Twelve impenetrable particles of unequal masses

Point particles of masses 1, 1, 1, 6, 2, 2, 4, 2, 1, 6, 2 and 4 keep that order in a hard box of length 1. H = −Σ(1/mᵢ)∂ᵢ², and ψ vanishes at every contact, so this is a billiard in a 12-simplex. Bound its ground energy E, in units of π².

Bounds are rounded outwards (lower ones down, upper ones up). Percentages come from the printed bounds.

Equal masses m are free fermions with E = 650/m, and adding mass lowers E, so 325/3 ≤ E ≤ 650.

Let s₀, …, s₁₂ be the gaps. Their product φ is positive, and its local energy Hφ/φ, whose minimum is a lower bound (Barta), is 2/(s₀s₁) + 2/(s₁s₂) + 2/(s₂s₃) + 1/(3s₃s₄) + 1/(s₄s₅) + 1/(s₅s₆) + 1/(2s₆s₇) + 1/(s₇s₈) + 2/(s₈s₉) + 1/(3s₉s₁₀) + 1/(s₁₀s₁₁) + 1/(2s₁₁s₁₂). Apply AM–GM with the weights (8, 5, 7, 2, 5, 5, 3, 5, 7, 2, 6, 5)/60. The resulting monomial is least at s = (8, 13, 12, 9, 7, 10, 8, 8, 12, 9, 8, 11, 5)/120, so π²E ≥ 8×60³/(5¹⁰·7²¹·8⁴⁰·9¹⁸·10²⁵·11¹¹·12³⁷·13¹³·20⁵)^(1/60), or E ≥ 208.8.

Dropping the kinetic energy of every (k + 1)-th particle turns it into a wall that may stand anywhere. A block between walls costs e/length², and by Hölder the blocks together cost at least (Σ∛e)³. Unequal blocks are triangles and tetrahedra, certified by finite elements. Their e and all cube roots are rounded down.

k | frozen particles | blocks' masses and e | cost
1 | 1, 3, 5, 7, 9, 11 | (1) 1; (6) 1/6; (2) 1/2; (2) 1/2; (6) 1/6; (4) 1/4 | (1 + 0.550 + 0.793 + 0.793 + 0.550 + 0.629)³ ≥ 80.34
1 | 2, 4, 6, 8, 10, 12 | (1) 1; (1) 1; (2) 1/2; (4) 1/4; (1) 1; (2) 1/2 | (1 + 1 + 0.793 + 0.629 + 1 + 0.793)³ ≥ 141.8
2 | 1, 4, 7, 10 | (1, 1) 5; (2, 2) 5/2; (2, 1) 3.643; (2, 4) 1.821 | (1.709 + 1.357 + 1.538 + 1.221)³ ≥ 197.6
2 | 2, 5, 8, 11 | (1) 1; (1, 6) 2.475; (2, 4) 1.821; (1, 6) 2.475; (4) 1/4 | (1 + 1.352 + 1.221 + 1.352 + 0.629)³ ≥ 171.3
2 | 3, 6, 9, 12 | (1, 1) 5; (6, 2) 1.555; (4, 2) 1.821; (6, 2) 1.555 | (1.709 + 1.158 + 1.221 + 1.158)³ ≥ 144.3
3 | 1, 5, 9 | (1, 1, 6) 8.718; (2, 4, 2) 5.861; (6, 2, 4) 3.962 | (2.058 + 1.802 + 1.582)³ ≥ 161.1
3 | 2, 6, 10 | (1) 1; (1, 6, 2) 7.398; (4, 2, 1) 7.518; (2, 4) 1.821 | (1 + 1.948 + 1.958 + 1.221)³ ≥ 230.0
3 | 3, 7, 11 | (1, 1) 5; (6, 2, 2) 5.063; (2, 1, 6) 6.729; (4) 1/4 | (1.709 + 1.717 + 1.887 + 0.629)³ ≥ 209.7
3 | 4, 8, 12 | (1, 1, 1) 14; (2, 2, 4) 5.629; (1, 6, 2) 7.398 | (2.410 + 1.778 + 1.948)³ ≥ 231.0

Each particle moves in k of its k + 1 rows, so E ≥ 80.34 + 141.8 ≥ 222.1, E ≥ (197.6 + 171.3 + 144.3)/2 ≥ 256.6 and E ≥ (161.1 + 230.0 + 209.7 + 231.0)/3 ≥ 277.2. From above, try Πsᵃ, with a power a for each gap.

gap | adjacent Σ1/m | a | Σ(1/m)/(2a − 1) | mean s
s₀ | 1 | 3/2 | 1/2 | 4/50 = 0.080
s₁ | 1 + 1 = 2 | 7/4 | 4/5 | 4.5/50 = 0.090
s₂ | 1 + 1 = 2 | 7/4 | 4/5 | 4.5/50 = 0.090
s₃ | 1 + 1/6 = 7/6 | 3/2 | 7/12 | 4/50 = 0.080
s₄ | 1/6 + 1/2 = 2/3 | 5/4 | 4/9 | 3.5/50 = 0.070
s₅ | 1/2 + 1/2 = 1 | 3/2 | 1/2 | 4/50 = 0.080
s₆ | 1/2 + 1/4 = 3/4 | 5/4 | 1/2 | 3.5/50 = 0.070
s₇ | 1/4 + 1/2 = 3/4 | 5/4 | 1/2 | 3.5/50 = 0.070
s₈ | 1/2 + 1 = 3/2 | 7/4 | 3/5 | 4.5/50 = 0.090
s₉ | 1 + 1/6 = 7/6 | 3/2 | 7/12 | 4/50 = 0.080
s₁₀ | 1/6 + 1/2 = 2/3 | 5/4 | 4/9 | 3.5/50 = 0.070
s₁₁ | 1/2 + 1/4 = 3/4 | 5/4 | 1/2 | 3.5/50 = 0.070
s₁₂ | 1/4 | 1 | 1/4 | 3/50 = 0.060

With Σ(2a + 1) = 50 and the fourth column's sum, Dirichlet's integral gives π²E ≤ 49×48×(1261/180)/4. A polynomial factor improves on it:

degree | terms | E ≤ | excess over 277.2 | time
0 | 1 | 417.4 | 51% | 10 ms
1 | 13 | 412.0 | 49% | 10 ms
2 | 91 | 380.6 | 37% | 30 ms
3 | 455 | 371.3 | 34% | 0.5 s

So 277.2 ≤ E ≤ 371.3, where the lower bound is that of k = 3. The last trial state has the mean gaps (0.078, 0.098, 0.098, 0.082, 0.068, 0.078, 0.070, 0.070, 0.089, 0.081, 0.067, 0.070, 0.051).